Gap of a valence-bond solid of spins 3/2 and 1

An infinite chain repeats the sites A, B, C, D, E, F, of spins 3/2, 1, 1, 1, 1, 3/2. H = Σhᵢ has P(5/2) on AB, P(2) on BC, P(2) on CD, P(2) on DE, P(5/2) on EF and P(2) + 3P(3) on FA, where P(J) projects two neighbours on total spin J. Bound the bulk gap Δ.

All bounds are rounded outwards (lower ones down, upper ones up). The percentage width comes from the printed bounds, as does the percentage after “at least”, which is rounded down.

The ground state Ω has n = 1, 1, 1, 1, 1, 2 spin-½ singlets on AB, BC, CD, DE, EF, FA, which caps J at 3/2, 1, 1, 1, 3/2, 1, and is unique by the AKLT argument. With x = Sᵢ·Sᵢ₊₁:
AB, EF: J = 1/2, 3/2, 5/2 has x = −5/2, −1, 3/2, so h = (2x + 5)(x + 1)/20
BC, CD, DE: J = 0, 1, 2 has x = −2, −1, 1, so h = (x + 2)(x + 1)/6
FA: J = 0, 1, 2, 3 has x = −15/4, −11/4, −3/4, 9/4, so h = −(4x + 15)(4x + 11)(4x − 27)/2880

Upper bounds. The single mode ΣuᵢSᵢᶻΩ is orthogonal to Ω. Sᵢᶻ raises a bond's total spin J by at most 1, so the bond costs K|uᵢ − uᵢ₊₁|², with K the product of the top J's probability, the mean squared matrix element and the first penalty. Correlations are ⟨SᵢᶻSⱼᶻ⟩ = (Sᵢ+1)(Sⱼ+1)/3 times −n/(n+2) for each bond between.
bond | J: probability | squared element | K | −n/(n+2)
AB | 1/2: 4/9, 3/2: 5/9 | 3/2 → 5/2: 3/10 | 1/6 | −1/3
BC | 0: 1/3, 1: 2/3 | 1 → 2: 5/18 | 5/27 | −1/3
CD | 0: 1/3, 1: 2/3 | 1 → 2: 5/18 | 5/27 | −1/3
DE | 0: 1/3, 1: 2/3 | 1 → 2: 5/18 | 5/27 | −1/3
EF | 1/2: 4/9, 3/2: 5/9 | 3/2 → 5/2: 3/10 | 1/6 | −1/3
FA | 0: 3/8, 1: 5/8 | 1 → 2: 2/3 | 5/12 | −1/2
For uᵢ = (−1)ⁱ a cell has energy 47/9 and squared norm 4633/291, so Δ ≤ 0.329. Optimizing a plane wave that alters Ω's matrix-product tensors on 1, 2, 3, 4 sites (15, 48, 140, 416 parameters, 0.5 s) gives Δ ≤ 0.323, 0.2985, 0.29776, 0.29770 at a phase per cell of 0. On 3 sites, waves with Sᶻ = 0, 1, 2 give 0.29776, 0.29776, 0.731.

On three sites the penalized spins of the two bonds overlap by 6j symbols. The lowest sectors of h₁ + h₂ with several states in which both bonds can be penalized:
sites | total spin | bond spins | overlaps | least nonzero level
ABC | 3/2 | 5/2 × 2 | [[√5/10]] | 20E² − 40E + 19 = 0, E = (10 − √5)/10
ABC | 5/2 | 5/2 × 2 | [[√30/10]] | 10E² − 20E + 7 = 0, E = (10 − √30)/10
BCD | 1 | 2 × 2 | [[1/6]] | 5/6
BCD | 2 | 2 × 2 | [[1/2]] | 1/2
EFA | 1 | 5/2 × 2 | [[√5/10]] | 20E² − 40E + 19 = 0, E = (10 − √5)/10
EFA | 2 | 5/2 × 2,3 | [[√35/10,√2/10]] | 100E³ − 500E² + 659E − 189 = 0, E = 0.3968
EFA | 3 | 5/2 × 2,3 | [[2√5/5,√5/5]] | 5E² − 25E + 28 = 0, E = (25 − √65)/10
DEF has the same least levels as ABC.
CDE has the same least levels as BCD.
FAB has the same least levels as EFA.
Over all sectors, listed or not, the nonzero levels are at least 0.4522 on ABC and DEF; 1/2 on BCD and CDE; 0.3967 on EFA and FAB. As H² ≥ Σ(hᵢ + hᵢ₊₁)² − Σhᵢ², and h² is at most its largest weight times h, H² ≥ γH holds with γ, set by FA, equal to 0.3967 + 0.3967 − 3, which is not positive.

Lower bounds. Let εₘ be the least nonzero level of m consecutive terms with open ends. Terms more than 1 apart commute, so their products are ≥ 0, and ‖h‖ ≤ 3. Squaring the block and adding its translates, as Knabe did, then gives Δ ≥ (mεₘ − 3)/(m − 1), which no length below makes positive. More flexibly, a semidefinite program makes Σᵢⱼhᵢhⱼ/(m − |i − j|) − γΣhᵢ/m + Y⊗1 − 1⊗Y ≥ 0 on the block, where Y acts on the excited states of m − 1 terms, within each total spin. Over all translates Y cancels and only distant products are missing, so H² ≥ γH and Δ ≥ γ.
m | largest matrix | εₘ ≥ | its total spin and sites | unknowns in Y | γ | seconds
2 | 3 | 0.3967 | 2, EFA | 7 | fails (≈ −0.12) | 0.04
3 | 8 | 0.3399 | 2, EFAB | 56 | 0.238 | 0.2
4 | 21 | 0.3262 | 2, DEFAB | 428 | 0.2947 | 0.6
5 | 56 | 0.3237 | 2, DEFABC | 3338 | 0.29719 | 9.5
6 | 181 | 0.3183 | 2, CDEFABC | – | not run | 0.4

What mattered at m = 4. Each version of that inequality is limited by a worst block state (uncertified), whose products at distance 0, 1, … add up to about the best γ, in units of its energy. With Y = 0 it has 16, 34, 34, 16% of its energy on successive terms (averaged over degenerate states), whereas Y forces equal shares, on average over where the block starts.
version | % of its energy in the leading parts of h | products by distance | γ
Y = 0 | FA(2): 40, AB(5/2): 25, EF(5/2): 25, BC(2): 5, the rest: 5 | 1.006, −0.955, 0.085, 0.001 | 0.136
no products beyond distance 1 | FA(2): 28, AB(5/2): 21, EF(5/2): 21, BC(2): 11, the rest: 19 | 1.007, −0.895 | 0.111
full | FA(2): 27, AB(5/2): 21, EF(5/2): 21, BC(2): 11, the rest: 20 | 1.003, −0.783, 0.074, 0.001 | 0.2947

So 0.29719 ≤ Δ ≤ 0.29770, a width of 0.17% of the upper bound. The bound from the best explicit u above is too high by at least 10%.